Contact forces on a line: energy bounds for AABB and AAABB with masses 1 : 2

Particles on a continuous line, at zero total momentum, have H = Σpᵢ²/2mᵢ − Σgᵢⱼ δ(xᵢ − xⱼ), with ħ = 1, masses m_A = 1 and m_B = 2, and couplings g_AA = 1, g_AB = 4 and g_BB = 0. Like particles are bosons. Bound the bottom E of the spectrum of AABB and AAABB, and test its stability.

Bounds given as decimals are rounded outwards (lower ones down, upper ones up), and decimal values of ε down. Percentages come from the printed numbers.

Pairs. If the kinetic energy is shared out as Σaᵢⱼpᵢⱼ², with pᵢⱼ conjugate to xᵢ − xⱼ, each attractive pair contributes at least −g²/4a. With μ the reduced mass, the naive a = 1/[2μ(N − 1)], for N particles, drops the pairs' overall motion, and Hall and Post's a = (mᵢ + mⱼ)/(2μΣm) does not. Their optimized version also mixes spectators' momenta into each pᵢⱼ (particles are numbered alphabetically). Percentages are gaps to the best upper bound, relative to its size.
For AABB, the attractive pairs AA and AB get a = (1/3, 1/4) and E ≥ −3/4 + 4 × (−16) = −259/4 (124%), or a = (1/3, 3/8) and E ≥ −3/4 + 4 × (−32/3) = −521/12 (50%). With p₁₂ = (p₁ − p₂)/2 and p₁₃ = (p₁ − p₃)/2 − (33/226)p₂ − (1/226)p₄, the shares can be a = (0.1504, 0.5089), rounded down, and E ≥ −33.11 (14%).
For AAABB, the attractive pairs AA and AB get a = (1/4, 3/16) and E ≥ 3 × (−1) + 6 × (−64/3) = −131 (159%), or a = (2/7, 9/28) and E ≥ 3 × (−7/8) + 6 × (−112/9) = −1855/24 (53%). With p₁₂ = (p₁ − p₂)/2 and p₁₄ = (p₁ − p₄)/2 − (8/45)(p₂ + p₃) − (1/15)p₅, the shares can be a = (0.1247, 0.4424), rounded down, and E ≥ −60.27 (19%).

Orderings. Cut space into the orderings of the particles, and split each contact's g into shares y and y′ for the two orderings that meet there. In one ordering, give the particles numbers u that step up by y from left to right. Completing the squares |∂ᵢΨ + 2mᵢuᵢΨ|², with Σmu shifted to 0, absorbs those shares and leaves the energy ε = −2[Σmu² − (Σmu)²/Σm], so E ≥ min ε. One choice is y = g/2. Another is Barta's, 2mᵢuᵢ = −∂ᵢ ln ψ for ψ = exp(−Σκᵢⱼ|xᵢ − xⱼ|) with κ = μg, and then ε is ψ's local energy. Mirror images are counted together.
For AABB, κ = 1/2 (AA), 8/3 (AB) and 0 (BB).
ordering | ε for y = g/2 | 2mu from ψ | its ε
AABB | −55/4 | −35/6, −29/6, 16/3, 16/3 | −515/12
ABAB | −176/3 | −35/6, 0, 1/2, 16/3 | −97/4
ABBA | −16 | −35/6, 0, 0, 35/6 | −1225/36
BAAB | −163/4 | −16/3, −1/2, 1/2, 16/3 | −521/36
Halving is limited by ABAB, where u = (0, 2, 4, 6) and E ≥ −2[96 − 20²/6] = −176/3 (103%). Barta's choice is limited by AABB, and gives E ≥ −515/12 (48%).
For AAABB, κ = 1/2 (AA), 8/3 (AB) and 0 (BB).
ordering | ε for y = g/2 | 2mu from ψ | its ε
AAABB | −157/7 | −19/3, −16/3, −13/3, 8, 8 | −227/3
AABAB | −587/7 | −19/3, −16/3, 8/3, 1, 8 | −473/9
AABBA | −187/7 | −19/3, −16/3, 8/3, 8/3, 19/3 | −521/9
ABAAB | −502/7 | −19/3, −8/3, 0, 1, 8 | −115/3
ABABA | −96 | −19/3, −8/3, 0, 8/3, 19/3 | −131/3
BAAAB | −51 | −8, −1, 0, 1, 8 | −33
Halving is limited by ABABA, where u = (0, 2, 4, 6, 8) and E ≥ −2[160 − 28²/7] = −96 (90%). Barta's choice is limited by AAABB, and gives E ≥ −227/3 (50%).

Best shares. Maximizing min ε, with y + y′ ≥ g at each contact, is a convex problem, whose solution is rounded here. The last column compares its multipliers with the orderings' probabilities in the best one-term trial state, each rounded so that they add up to 1. For AABB:
ordering | y | ε | probability
AABB | 0.5, 3.06, 0 | −29.47 | 0.304 / 0.253
ABAB | 2.34, 0.94, 1.29 | −29.49 | 0.347 / 0.373
ABBA | 2.71, 0, 2.71 | −29.38 | 0.220 / 0.203
BAAB | 1.66, 0.5, 1.66 | −29.44 | 0.129 / 0.171
So E ≥ −29.49, and with six decimals in y, E ≥ −29.46 (1.9%, 0.06 s).
For AAABB:
ordering | y | ε | probability
AAABB | 0.5, 0.5, 3.32, 0 | −51.04 | 0.154 / 0.123
AABAB | 0.5, 2.6, 0.68, 1.42 | −51.12 | 0.192 / 0.187
AABBA | 0.5, 2.98, 0, 2.58 | −51.00 | 0.272 / 0.262
ABAAB | 2, 1.4, 0.5, 1.75 | −51.30 | 0.185 / 0.208
ABABA | 2.25, 1.02, 1.02, 2.25 | −51.10 | 0.137 / 0.146
BAAAB | 2, 0.5, 0.5, 2 | −51.00 | 0.060 / 0.074
So E ≥ −51.30, and with six decimals in y, E ≥ −51.10 (0.99%, 0.03 s).

Upper bounds. The state exp(−Σ c × gap between neighbours) is continuous if each rate c depends only on the two groups that the gap separates, and an ordering then has weight Π1/c, as does its mirror image.
For AABB, ψ has c = 35/6 (A|ABB), 16/3 (B|AAB), 32/3 (AA|BB) and 35/6 (AB|AB), and the weighted mean of its ε gives E ≤ −27.90. Rates (5.6, 6.1, 9.9, 6.7) give −28.68, and a sum of six such terms gives −28.92 (3.3 s).
For AAABB, ψ has c = 19/3 (A|AABB), 8 (B|AAAB), 35/3 (AA|ABB), 9 (AB|AAB) and 16 (BB|AAA), and the weighted mean of its ε gives E ≤ −49.61. Rates (6.2, 8.7, 11, 9.9, 15) give −50.34, and a sum of six such terms gives −50.60 (2.1 s).

Result. The same method bounds the fragments, whose energies are the break-up thresholds. For AABB, −29.46 ≤ E ≤ −28.92. The thresholds obey E(AAB) ≥ −12.55, E(ABB) ≥ −12.23, E(AB) + E(AB) ≥ −10.67 and E(BB) + E(AA) ≥ −0.25, so AABB is stable by at least 16. For AAABB, −51.10 ≤ E ≤ −50.60. The thresholds obey E(AABB) ≥ −29.46, E(AAAB) ≥ −21.85, E(AAB) + E(AB) ≥ −17.88 and E(ABB) + E(AA) ≥ −12.48, and the rest are no lower than the last, so AAABB is stable by at least 21.